Binary alloy on the close-packed bilayer, with V₁, V₁′ and V₃′

The infinite close-packed bilayer consists of the integer points (x, y, z) with z = 0 or 1 and x − y ≡ z mod 3, with metric R² = x² + xy + y² + 2z². Each site has an occupation n = 0 or 1, and H = Σ V nᵢnⱼ, counting each pair once, with couplings labelled by symmetry class. A solute atom has n = 1, and a host atom n = 0.

class | R² | example | pairs per site
1 | 3 | (0,0,0) to (1,1,0), Δz = 0 | 3
1′ | 3 | (0,0,0) to (1,0,1), Δz = ±1 | 3/2
3′ | 9 | (0,0,0) to (2,1,1), Δz = ±1 | 3

Bound the least energy per site E₀ at each concentration θ from 0 to 1/2, for (V₁, V₁′, V₃′) = (12, 6, 1), (12, −7, −1), (10, 7, −1), (10, −6, 3), (8, −2, 1) and (5, 1, −2).

With spatial averages θ = ⟨n⟩ and P = ⟨nᵢnⱼ⟩, the energy per site is E = 3V₁P₁ + (3/2)V₁′P₁′ + 3V₃′P₃′. An inequality that holds in every state of a small cluster can be averaged over all the cluster's symmetry images. That makes it a linear constraint on these moments in any configuration, periodic or not. Below, a, b, c, … are the values on a cluster's sites, in order, and brackets give the classes of their pairs. Coexisting domains of two structures attain the chord between their points (θ, E). Kanamori's method proves a chord to be E₀ by writing E minus the chord as a sum of nonnegative terms.

For (12, 6, 1), E = 36P₁ + 9P₁′ + 3P₃′. A search of periodic cells suggests these structures, with moments (θ, P₁, P₁′, P₃′):
I: the pure host; (0, 0, 0, 0); E = 0
II: solute atoms only at (0,0,0), (0,2,1), with periods (2,2,0), (−2,4,0) (8-site cell); (1/4, 0, 0, 0); E = 0
III: solute atoms only where x + y ≡ 0 mod 3 (6-site cell); (1/3, 0, 1/9, 1/9); E = 4/3
IV: solute atoms only where x + y ≡ 0 mod 2 (4-site cell); (1/2, 1/6, 1/6, 1/6); E = 8

Chord I–II is exact, as E = 36P₁ + 9P₁′ + 3P₃′ ≥ 0.
On the tetrahedron a (0,0,0), b (1,1,0), c (−1,2,0), d (0,−1,1) [ab, ac, bc in class 1; ad in 1′; bd, cd in 3′], the integer N = a+b+c+d has ⟨N⟩ = 4θ and ⟨N²⟩ = 4θ + 6P₁ + 2P₁′ + 4P₃′, so (N−1)(N−2) ≥ 0 gives L₁ = 1 − 4θ + 3P₁ + P₁′ + 2P₃′ ≥ 0.
On the regular tetrahedron a (2,−1,0), b (0,0,0), c (1,1,0), d (1,0,1) [ab, ac, bc in 1; ad, bd, cd in 1′], N = a+b+c+d has ⟨N⟩ = 4θ and ⟨N²⟩ = 4θ + 6P₁ + 6P₁′, so (N−1)(N−2) ≥ 0 gives L₂ = 1 − 4θ + 3P₁ + 3P₁′ ≥ 0.
Chord II–III is exact, as E − (16θ − 4) = (3/2)L₁ + (5/2)L₂ + 24P₁ ≥ 0.
On (0,0,0), (1,1,0), (−1,2,0) [all pairs in class 1], (a+b+c−1)(a+b+c−2) ≥ 0 gives L₃ = 1 − 3θ + 3P₁ ≥ 0.
Chord III–IV is exact, as E − (40θ − 12) = (3/2)L₁ + (5/2)L₂ + 8L₃ ≥ 0.

The formation energies E − 48θ are −12 (II), −44/3 (III) and −16 (IV). A linear program at fixed θ also bounds E₀, starting from the range that the one-site moment leaves each term alone (Fréchet's inequalities). The table gives its bound at the θ of II, III and IV as larger clusters are admitted, and the worst gap there, relative to the 4 by which III beats a random arrangement with the same θ, which has E = 16/3.

θ | 1/4 | 1/3 | 1/2 | gap
each term alone (Fréchet) | 0 | 0 | 0 | 200%
plus L on ≤ 3 sites | 0 | 0 | 6 | 50%
plus L on ≤ 4 sites | 0 | 4/3 | 8 | 0

For (12, −7, −1), E = 36P₁ − (21/2)P₁′ − 3P₃′. The candidates are:
I: θ = 0, E = 0
III: θ = 1/3, E = −3/2
V: solute atoms only where x + y + z ≡ 0 mod 2 (4-site cell); (1/2, 1/6, 1/3, 1/3); E = 3/2

On the sites of L₂, N = a+b+c−d has ⟨N⟩ = 2θ and ⟨N²⟩ = 4θ + 6P₁ − 6P₁′, so N(N−1) ≥ 0 gives L₄ = θ + 3P₁ − 3P₁′ ≥ 0.
On the sites of L₁, N = a+b+c−d has ⟨N⟩ = 2θ and ⟨N²⟩ = 4θ + 6P₁ − 2P₁′ − 4P₃′, so N(N−1) ≥ 0 gives L₅ = θ + 3P₁ − P₁′ − 2P₃′ ≥ 0.
Chord I–III is exact, as E + (9/2)θ = 3L₄ + (3/2)L₅ + (45/2)P₁ ≥ 0.
Chord III–V is exact, as E − (18θ − 15/2) = (15/2)L₃ + 3L₄ + (3/2)L₅ ≥ 0.
The formation energies E − (45/2)θ are −9 (III) and −39/4 (V). At θ = 1/2 the linear program's bound, with Fréchet's inequalities always kept, drops from 3/2 to −3/8 without L₃, 0 without L₄ and 1 without L₅. No other single L matters there.

For (10, 7, −1), E = 30P₁ + (21/2)P₁′ − 3P₃′. The candidates are:
I: θ = 0, E = 0
VI: solute atoms only where 4x − y ≡ 0, 7 mod 18 (12-site cell); (1/6, 0, 0, 1/12); E = −1/4
VII: solute atoms only where y + 2z ≡ 0 mod 4 (8-site cell); (1/4, 0, 0, 1/12); E = −1/4
III: θ = 1/3, E = 5/6
VIII: solute atoms only where y + 2z ≡ 0, 1 mod 4 (8-site cell); (1/2, 1/6, 1/6, 1/3); E = 23/4

Chord I–VI is exact, as E + (3/2)θ = (3/2)L₅ + (51/2)P₁ + 12P₁′ ≥ 0.
On a (0,0,0), b (1,1,0), c (−1,2,0), d (0,3,0), e (1,0,1), f (−1,1,1), g (2,1,1), k (0,2,1), add these lines, whose means follow the arrows:
  3(d + g) − (a + b + c + e + f + k) → 0
  4(ac + ef) + 3(cd + eg) + ab + bc + ek + fk → 18P₁
  4af + ae + be + bk + cf + ck → 9P₁′
  −3(ag + cg + de + df) → −12P₃′
  ak + bf + ce − 3dg → 0, in a further class 2, with R² = 6
Over 2⁸ states the least sum is −1, so L₆ = 1 + 18P₁ + 9P₁′ − 12P₃′ ≥ 0.
Chord VI–VII is exact, as E + 1/4 = (1/4)L₆ + (51/2)P₁ + (33/4)P₁′ ≥ 0.
On a (0,0,0), b (1,1,0), c (−1,2,0), d (0,3,0), e (1,0,1), f (−1,1,1), g (0,2,1), add:
  e + f − 2(a + b + c + g) → −6θ
  3(bc + bd + cd + ef) + 2(ab + ac + eg + fg) → 20P₁
  2(ae + af + bg + cg) − (be + cf) → 6P₁′
  −3(de + df) → −6P₃′
  2ag − (bf + ce) → 0, in class 2
Over 2⁷ states the least sum is −2, so L₇ = 1 − 3θ + 10P₁ + 3P₁′ − 3P₃′ ≥ 0.
Chord VII–III is exact, as E − (13θ − 7/2) = (5/2)L₂ + L₇ + (25/2)P₁ ≥ 0.
On a (2,−1,0), b (0,0,0), c (1,1,0), d (−1,2,0), e (0,3,0), f (1,0,1), g (−1,1,1), k (2,1,1), l (0,2,1), add:
  −g − 2(b + d + f + l) − 3c → −12θ
  2(bc + bd + cd + fg + fl + gl) + ab + ac + ce + de + fk + kl → 18P₁
  bf + bg + cf + cl + dg + dl → 6P₁′
  −(ag + al + bk + dk + ef + eg) → −6P₃′
Over 2⁹ states the least sum is −4, so L₈ = 2 − 6θ + 9P₁ + 3P₁′ − 3P₃′ ≥ 0.
Chord III–VIII is exact, as E − ((59/2)θ − 9) = (5/2)L₂ + (9/2)L₃ + L₈ ≥ 0.
The formation energies E − (75/2)θ are −13/2 (VI), −77/8 (VII), −35/3 (III) and −13 (VIII). At θ = 1/2 the linear program's bound drops from 23/4 to 44/9 without L₂, 5 without L₃ and 11/2 without L₈. No other single L matters there.

For (10, −6, 3), E = 30P₁ − 9P₁′ + 9P₃′. The candidates are:
I: θ = 0, E = 0
IX: solute atoms only where y ≡ 0 mod 4 (8-site cell); (1/4, 0, 1/12, 0); E = −3/4
III: θ = 1/3, E = 0
X: solute atoms only at (1,−2,0), (0,0,0), (3,0,0), (0,3,0), (1,4,0), (1,7,0), (0,−1,1), (1,0,1), (4,0,1), (7,0,1), (1,3,1), (1,6,1), with periods (4,4,0), (−4,8,0) (32-site cell); (3/8, 1/16, 3/16, 1/16); E = 3/4
XI: solute atoms only where y ≡ 0, 1 mod 4 (8-site cell); (1/2, 1/6, 1/3, 1/6); E = 7/2

Chord I–IX is exact, as E + 3θ = 3L₄ + 21P₁ + 9P₃′ ≥ 0.
On a (2,−1,0), b (3,0,0), c (1,1,0), d (2,2,0), e (0,3,0), f (1,0,1), g (−1,1,1), k (0,2,1), add:
  −(a + b + c + d + e + f + g + k) → −8θ
  ab + ac + bc + bd + cd + ce + de + fg + fk + gk → 10P₁
  ag + ak + bk + df + ef + eg → 6P₃′
Over 2⁸ states the least sum is −2, so L₉ = 1 − 4θ + 5P₁ + 3P₃′ ≥ 0.
Chord IX–III is exact, as E − (9θ − 3) = 3L₄ + 3L₉ + 6P₁ ≥ 0.
On a (2,−1,0), b (0,0,0), c (3,0,0), d (−1,2,0), e (2,2,0), f (0,3,0), g (3,−1,1), k (1,0,1), l (−1,1,1), m (2,1,1), o (0,2,1), p (1,3,1), add:
  a + b + c + d + e + f − 4(g + k + l + m + o + p) → −18θ
  2(gk + gm + kl + km + ko + lo + mo + mp + op) + ab + ac + bd + ce + df + ef → 24P₁
  −(ak + bk + cm + do + em + fo) → −6P₁′
  ao + bm + co + dm + ek + fk → 6P₃′
  2(go + kp + lm) − (ad + ae + bc + bf + cf + de) → 0, in a further class 3, with R² = 9
  2(gl + gp + lp) − 2(af + be + cd) → 0, in a further class 4, with R² = 12
Over 2¹² states the least sum is −6, so L₁₀ = 1 − 3θ + 4P₁ − P₁′ + P₃′ ≥ 0.
Chord III–X is exact, as E − (18θ − 6) = (3/2)L₄ + (3/2)L₉ + (9/2)L₁₀ ≥ 0.
On a (2,−1,0), b (0,0,0), c (3,0,0), d (1,1,0), e (−1,2,0), f (2,2,0), g (0,3,0), k (1,0,1), l (2,1,1), m (0,2,1), add:
  −(a + b + c + e + f + g) − 2d → −8θ
  ab + ac + ad + bd + be + cd + cf + de + df + dg + eg + fg → 12P₁
  −(ak + bk + cl + em + fl + gm) → −6P₁′
  am + bl + cm + el + fk + gk → 6P₃′
Over 2¹⁰ states the least sum is −3, so L₁₁ = 3 − 8θ + 12P₁ − 6P₁′ + 6P₃′ ≥ 0.
Chord X–XI is exact, as E − (22θ − 15/2) = 6L₁₀ + (1/2)L₁₁ ≥ 0.
The formation energies E − 30θ are −33/4 (IX), −10 (III), −21/2 (X) and −23/2 (XI). At θ = 1/2 the linear program's bound drops from 7/2 to 19/6 without L₁₁. No other single L matters there.

For (8, −2, 1), E = 24P₁ − 3P₁′ + 3P₃′. The candidates are:
I: θ = 0, E = 0
IX: θ = 1/4, E = −1/4
III: θ = 1/3, E = 0
XI: θ = 1/2, E = 7/2

Chord I–IX is exact, as E + θ = L₄ + 21P₁ + 3P₃′ ≥ 0.
Chord IX–III is exact, as E − (3θ − 1) = L₄ + L₉ + 16P₁ ≥ 0.
Chord III–XI is exact, as E − (21θ − 7) = 4L₃ + 3L₁₀ ≥ 0.
The formation energies E − 24θ are −25/4 (IX), −8 (III) and −17/2 (XI).

For (5, 1, −2), E = 15P₁ + (3/2)P₁′ − 6P₃′. The candidates are:
I: θ = 0, E = 0
VI: θ = 1/6, E = −1/2
III: θ = 1/3, E = −1/2
VIII: θ = 1/2, E = 3/4

Chord I–VI is exact, as E + 3θ = 3L₅ + 6P₁ + (9/2)P₁′ ≥ 0.
On a (0,0,0), b (1,1,0), c (−1,2,0), d (2,2,0), e (0,3,0), f (1,0,1), g (−1,1,1), k (2,1,1), l (0,2,1), m (1,3,1), add:
  2(c + e + f + k) − (a + d + g + m) − 2(b + l) → 0
  4(ab + ac + bc + bd + be + de + fg + fl + gl + kl + km + lm) + 3(ce + fk) → 54P₁
  4(ag + dm) + 2bl + af + cg + dk + em − 2(bf + bk + cl + el) → 6P₁′
  −3(ak + cm + df + eg) − 6(ck + ef) → −24P₃′
  al + bg + bm + dl − 2(cf + ek) → 0, in class 2
Over 2¹⁰ states the least sum is −2, so L₁₂ = 1 + 27P₁ + 3P₁′ − 12P₃′ ≥ 0.
Chord VI–III is exact, as E + 1/2 = (1/2)L₁₂ + (3/2)P₁ ≥ 0.
On a (2,−1,0), b (0,0,0), c (3,0,0), d (1,1,0), e (−1,2,0), f (2,2,0), g (0,3,0), k (3,−1,1), l (1,0,1), m (−1,1,1), o (2,1,1), p (0,2,1), r (1,3,1), add:
  −(l + o + p) − 2d → −5θ
  ab + ac + ad + bd + be + cd + cf + de + df + dg + eg + fg + kl + ko + lm + lo + lp + mp + op + or + pr → 21P₁
  −(am + ap + bk + bo + cp + cr + eo + er + fk + fl + gl + gm) → −12P₃′
Over 2¹³ states the least sum is −3, so L₁₃ = 3 − 5θ + 21P₁ − 12P₃′ ≥ 0.
Chord III–VIII is exact, as E − ((15/2)θ − 3) = (1/2)L₂ + L₃ + (1/2)L₁₃ ≥ 0.
The formation energies E − (21/2)θ are −9/4 (VI), −4 (III) and −9/2 (VIII). At θ = 1/2 the linear program's bound drops from 3/4 to 5/8 without L₃ and 1/2 without L₁₃. No other single L matters there.

The searches whose results were kept took 1 s.